Lower bounds from smaller clusters, for a biexciton with hole mass 2 and electron masses 3 and 1

Four point charges move in continuous three-dimensional space, with H = Σ pᵢ²/2mᵢ + Σᵢ<ⱼ qᵢqⱼ/rᵢⱼ and ħ = 1. Particles 1 to 4 have charges −1, +1, +1, −1 and masses 3, 2, 2, 1. E is the bottom of the spectrum, at zero total momentum, with identical particles symmetric in space. Labels such as 12 name groups of particles. Bound E by splitting H.

Bounds are rounded outwards (lower ones down, upper ones up), with each ν in the sums over pairs rounded down. Gaps, and percentages of them, come from the printed numbers.

If H is split into pieces, E is at least the sum of their ground energies. An attraction −g/r with kinetic energy νk²/2, where the momentum k is conjugate to the separation, has the ground energy −g²/(2ν). An isolated pair has ν = 1/mᵢ + 1/mⱼ:
attracting pairs | g | ν | energy alone
12, 13 | 1 | 5/6 | −0.6
24, 34 | 1 | 1.5 | −1/3

Drop the repulsions (14, 23) and divide each particle's kinetic energy equally among its attractions. Rounded down, the pairs get ν₁₂ = ν₁₃ = 5/12; ν₂₄ = ν₃₄ = 0.75, so E ≥ −½[2 × 1/(5/12) + 2 × 1/0.75] ≥ −3.7334. Better, particle 1 gives 0.5 to 12 and 0.5 to 13; 2 gives 0.83 to 12 and 0.17 to 24; 3 gives 0.83 to 13 and 0.17 to 34; 4 gives 0.5 to 24 and 0.5 to 34. Then ν₁₂ = ν₁₃ = 0.5816; ν₂₄ = ν₃₄ = 0.585, and E ≥ −½[2 × 1/0.5816 + 2 × 1/0.585] ≥ −3.4288.

At zero total momentum p₁ can be eliminated, and any combination Σcₙpₙ with cⱼ − cᵢ = 1 (and c₁ = 0) is conjugate to the separation of i and j. A semidefinite program picks
k₁₂ = p₂ + 0.283p₃ + 0.496p₄, ν₁₂ = 0.693
k₁₃ = 0.283p₂ + p₃ + 0.496p₄, ν₁₃ = 0.693
k₂₄ = −0.274p₂ + 0.116p₃ + 0.726p₄, ν₂₄ = 0.94
k₃₄ = 0.116p₂ − 0.274p₃ + 0.726p₄, ν₃₄ = 0.94
To three decimals, Σνk² is 0.832p₂² + 0.832p₃² + 1.332p₄² + 0.665p₂·p₃ + 0.666p₂·p₄ + 0.666p₃·p₄, and twice the kinetic energy is 0.833p₂² + 0.833p₃² + 1.333p₄² + 0.667p₂·p₃ + 0.667p₂·p₄ + 0.667p₃·p₄. Unrounded, the latter minus the former is positive semidefinite. So E ≥ −½[2 × 1/0.693 + 2 × 1/0.94] ≥ −2.5069.

A triple can also keep part of a repulsion. Each takes a positive part of the kinetic form, which fixes its three ν (rounded here, with their shares of the isolated values; the rest of each is spent in triples that lack that pair). Its energy is at least inf (hφ)/φ for its Hamiltonian h and any φ > 0 (Barta). Here log φ is a polynomial of 255 terms in compactified distances, and Bernstein expansions verify the infimum. With optimized shares:
123: potential −0.62/r₁₂ − 0.62/r₁₃ + 0.69/r₂₃, with ν₁₂ = 0.4740 (57%), ν₁₃ = 0.4740 (57%), ν₂₃ = 0.1622 (16%). Its pair 12 alone would have −0.4055, and the triple is above −0.41148.
124 (and likewise 134): potential −0.38/r₁₂ − 0.6/r₂₄ + 0.5/r₁₄, with ν₁₂ = 0.3478 (42%), ν₂₄ = 0.7234 (48%), ν₁₄ = 0.1356 (10%). Its pair 24 alone would have −0.2488, and the triple is above −0.25029.
234: potential −0.4/r₂₄ − 0.4/r₃₄ + 0.31/r₂₃, with ν₂₄ = 0.6555 (44%), ν₃₄ = 0.6555 (44%), ν₂₃ = 0.0172 (1.7%). Its pair 24 alone would have −0.1220, and the triple is above −0.17066.
So E ≥ −0.41148 − 2 × 0.25029 − 0.17066 ≥ −1.0828.

Alternatively, keep all six forces. At each distance R of its nuclei, a hydrogen molecule's electrons lie above the clamped curve W(R), which includes 1/R and is bounded below separately. Let −ε(s) be the resulting lower bound on the nuclear motion sk²/2 + W, so that ε(0) = 1.1746. Reversing all charges, let 2 and 3 play the molecule's electrons, with an inverse mass of at least a = 0.5, and keep only the relative motion of 1 and 4, whose inverse masses, rounded down, add up to ν = 1.3333. Scaling gives s = ν/a ≥ 2.6, and E ≥ −ε/a = −1.0118/0.5 ≥ −2.0236. Better, give a share θ of the whole potential to this molecule, with a = 0.4933, and the rest to a second, of opposite charges, in which 1 and 4 play the electrons, with inverse mass b = 0.3333. What is left lets the nuclei vibrate with s = (1.3333 − 2b)/a ≥ 1.3 and (1 − 2a)/b ≥ 0.04. So E ≥ −1.0118θ²/a − 1.1181(1 − θ)²/b, whose maximum, near θ = 0.621, is at least −1.2729. The value ε = 1.0118 isn't set by the well, but is all that is proved about W beyond R = 170.

From above, 200 correlated Gaussians give E ≤ −0.9647, in ball arithmetic. Relative to that energy:
pieces | E ≥ | gap | seconds
pairs, equal shares | −3.7334 | 287% | –
pairs, tuned shares | −3.4288 | 255% | –
pairs, mixed momenta | −2.5069 | 160% | 0.02
triples | −1.0828 | 12% | 52
one hydrogen molecule | −2.0236 | 110% | –
two hydrogen molecules | −1.2729 | 32% | –
Thus −1.0828 ≤ E ≤ −0.9647, from the row for triples. Triples close 92% of the gap that pairs leave.

The rest is uncertified. The triples' own trial energies add up to −1.0751, so up to about 6.5% of their gap comes from bounding them, and the rest from the splitting. With the repulsions dropped, the best triples would give about −2.44. In the Gaussian state the repulsion is 0.392 (14) and 0.427 (23), or 53% of the pairs' gap of 1.5422. Each triple's mean in that state exceeds its bound. The last column is the loss, relative to |E|, of the best splitting without that triple and its copies.
triple | mean | excess, over all copies | loss without it
123 | −0.38696 | 0.02452 | 33%
124 (×2) | −0.21858 | 0.06342 | 55%
234 | −0.14063 | 0.03003 | 13%

The relaxations' optimal ⟨1/r⟩, beside the Gaussian state's:
pairs | coupling | pairs' optimum | triples' optimum | Gaussians
12, 13 | −1 | 1.44 | 0.87 | 0.843
14 | +1 | dropped | 0.35 | 0.392
23 | +1 | dropped | 0.37 | 0.427
24, 34 | −1 | 1.06 | 0.57 | 0.531